Is there a gap in a qutrit chain with the moves 01 ↔ 20, 11 ↔ 12 and 21 ↔ 22?

Each site of an infinite chain has the states |0⟩, |1⟩, |2⟩, and H = Σhᵢ, where hᵢ acts on 2 consecutive sites as P₁ + P₂ + P₃ + P₄, with orthogonal projectors on
P₁: |01⟩ − |20⟩
P₂: |11⟩ − 3|12⟩
P₃: |21⟩ − |22⟩
P₄: |10⟩
Bound Δ, the infimum of the positive spectrum over all finite defects and domain walls between zero-energy states.

All bounds are rounded outwards (lower ones down, upper ones up). The percentage width comes from the printed bounds, as does the percentage after “at least”, which is rounded down.

The moves conserve the count N(1) + N(2). Up to period 3, the repeating pattern on which no term acts is 0.

Upper bounds. H maps a finite defect in such patterns only to other shapes and positions of it, and any positive level among these is at least Δ. A search of hundreds of defects for low levels gave these examples:
- …000 102 000…, …000 2002 000…, …000 1001 000… and …000 20001 000… form a closed class, which stays in place. On it 2H = [[4,−1,−1,0], [−1,2,0,−1], [−1,0,6,−1], [0,−1,−1,4]]. Here the lowest level is 2 − √2 ≤ 0.5858.
- …000 1 000… and …000 2 000… form a closed class, which stays in place. On it 2H = [[3,−1], [−1,1]]. Here the lowest level is (2 − √2)/2 ≤ 0.2929.

On 3 sites, h₁+h₂ splits the strings on which it acts into connected classes:
001 020 (and 1 more with this spectrum): [[1,−1], [−1,1]]/2, eigenvalues 0, 1
010 200: [[3,−1], [−1,1]]/2, characteristic polynomial 2x² − 4x + 1, eigenvalues (2 − √2)/2, (2 + √2)/2
011 012 201 202 210 220: [[6,−3,−5,0,0,0], [−3,14,0,−5,0,0], [−5,0,10,0,0,−5], [0,−5,0,5,0,0], [0,0,0,0,15,−5], [0,0,−5,0,−5,10]]/10, characteristic polynomial (2x² − 4x + 1)(80x⁴ − 320x³ + 400x² − 160x + 9), eigenvalues 0.0668, (2 − √2)/2, 0.641, 1.36, …
100 (and 1 more with this spectrum): 1
101 110 120: [[15,0,−5], [0,11,−3], [−5,−3,14]]/10, characteristic polynomial (x − 2)(20x² − 40x + 19), eigenvalues (10 − √5)/10, (10 + √5)/10, 2
111 112 121 122: [[2,−3,−3,0], [−3,10,0,−3], [−3,0,14,−5], [0,−3,−5,14]]/10, characteristic polynomial 500x⁴ − 2000x³ + 2500x² − 1000x + 9, eigenvalues 0.00921, 0.865, 1.14, 1.99
211 212 221 222: [[6,−3,−5,0], [−3,14,0,−5], [−5,0,10,−5], [0,−5,−5,10]]/10, characteristic polynomial 20x⁴ − 80x³ + 100x² − 40x + 1, eigenvalues 0.0268, 0.770, 1.23, 1.97

Lower bounds. Let εₘ be the least nonzero level of m consecutive terms with open ends. Terms more than 1 apart commute, so their products are ≥ 0, and ‖h‖ ≤ 1. Squaring the block and adding its translates, as Knabe did, then gives Δ ≥ (mεₘ − 1)/(m − 1), which no length below makes positive. More flexibly, a semidefinite program makes Σᵢⱼhᵢhⱼ/(m − |i − j|) − γΣhᵢ/m + Y⊗1 − 1⊗Y ≥ 0 on the block, where Y acts on the excited states of m − 1 terms, within each class of strings that they connect. Over all translates Y cancels and only distant products are missing, so H² ≥ γH and Δ ≥ γ.
m | largest matrix | εₘ ≥ | in the class of | unknowns in Y | γ | seconds
2 | 6 | 0.00921 | 111 | 4 | fails (≈ −0.96) | 0.02
3 | 16 | 0.0203 | 1111 | 54 | 0.0486 | 0.08
4 | 40 | 0.0267 | 00211 | 355 | 0.0758 | 0.3
5 | 104 | 0.0267 | 000211 | 2483 | 0.100 | 7
6 | 304 | 0.0267 | 0000211 | – | not run | 0.3

What mattered at m = 4. Each version of that inequality is limited by a worst block state (uncertified), whose products at distance 0, 1, … add up to about the best γ, in units of its energy. With Y = 0 it has ≈0, ≈0, 50, 50% of its energy on successive terms, whereas Y forces equal shares.
version | % of its energy in the leading parts of h | products by distance | γ
Y = 0 | P₃: 75, P₂: 25 | 1.000, −1.298, ≈0, ≈0 | none
no products beyond distance 1 | P₃: 64, P₂: 36 | 1.0000, −0.9900 | 0.00998
full | P₃: 67, P₂: 33 | 1.0000, −0.9801, 0.0405, 0.0154 | 0.0758

So 0.100 ≤ Δ ≤ 0.2929, a width of 66% of the upper bound. The level ε₆ ≤ 0.0268, with ≈0, ≈0, ≈0, ≈0, 50, 50% of its energy on successive terms, lies at least 73% below Δ: the ends put it inside the bulk gap.